The saturation field of the spin-3/2 Ising–Heisenberg J₁–J₂ chain with single-ion anisotropy

Each site n ∈ ℤ has a spin Sₙ of length 3/2 (ħ = 1), and

H = H₀ − h Sᶻ_total, with H₀ = Σₙ [SᶻₙSᶻₙ₊₁ + Sₙ·Sₙ₊₂ + 0.25 (Sᶻₙ)²].

Bracket h_sat, the least h at which the polarized state is a ground state.

Upper bounds are rounded up, after adding a tiny safety margin.

The polarized state has ⟨H₀⟩ = 2 × 9/4 + 0.25 × 9/4 = 5.0625 per site. A magnon (one spin lowered by a step) of momentum k costs h + T(k), with T(k) = −6.5 + 3 cos 2k.

With u = cos k, h + T = h + 6u² − 9.5. This is h − 3.5 at k = 0 and h − 3.5 at k = π. Over all k, the largest root in h occurs at cos k = 0. Below it a magnon lowers the energy, so h_sat ≥ h₁ = 9.5, where h + T = 6u².

For each spin let ν = s − Sᶻ and β = S⁺/√(2s). Then, summing the quadratic form over sites, H = const + β†(h + T)β + V, with

V = Σₙ [νₙνₙ₊₁ + νₙνₙ₊₂ + (h − 5.75) νₙ(νₙ − 1)/3].

At h = 9.5, with |A|² = A†A, β†(h + T)β = Σₙ [(1/2) |S⁺ₙ + S⁺ₙ₊₂|²]. Every part is nonnegative at h₁, so h_sat = h₁ exactly.

For comparison, H is the sum of the translates of

K = (1/2) (Sᶻ₁Sᶻ₂ + Sᶻ₂Sᶻ₃) + S₁·S₃ + (1/12) [(Sᶻ₁)² + (Sᶻ₂)² + (Sᶻ₃)²] − h[(1/3) (Sᶻ₁ + Sᶻ₂ + Sᶻ₃)],

whose polarized state lies below all its states with 1, 2, 3 and 4 magnons beyond h ≈ 11.75000, 10.102, 8.426 and 6.444 respectively (no larger number needs more than the highest of these), so h_sat ≤ 11.75001. Adding to K the best terms that cancel between translates gives 9.50001.

With coupling g on (Sᶻₙ)², the cluster S₁…S₄ confirms each h₁ as h_sat to 0.00001:

g | h₁ | reached at
−0.25 | 8.5 | cos k = 0
0.125 | 9.25 | cos k = 0
0.375 | 9.75 | cos k = 0
0.5 | 10 | cos k = 0
0.75 | 10.5 | cos k = 0
1 | 11 | cos k = 0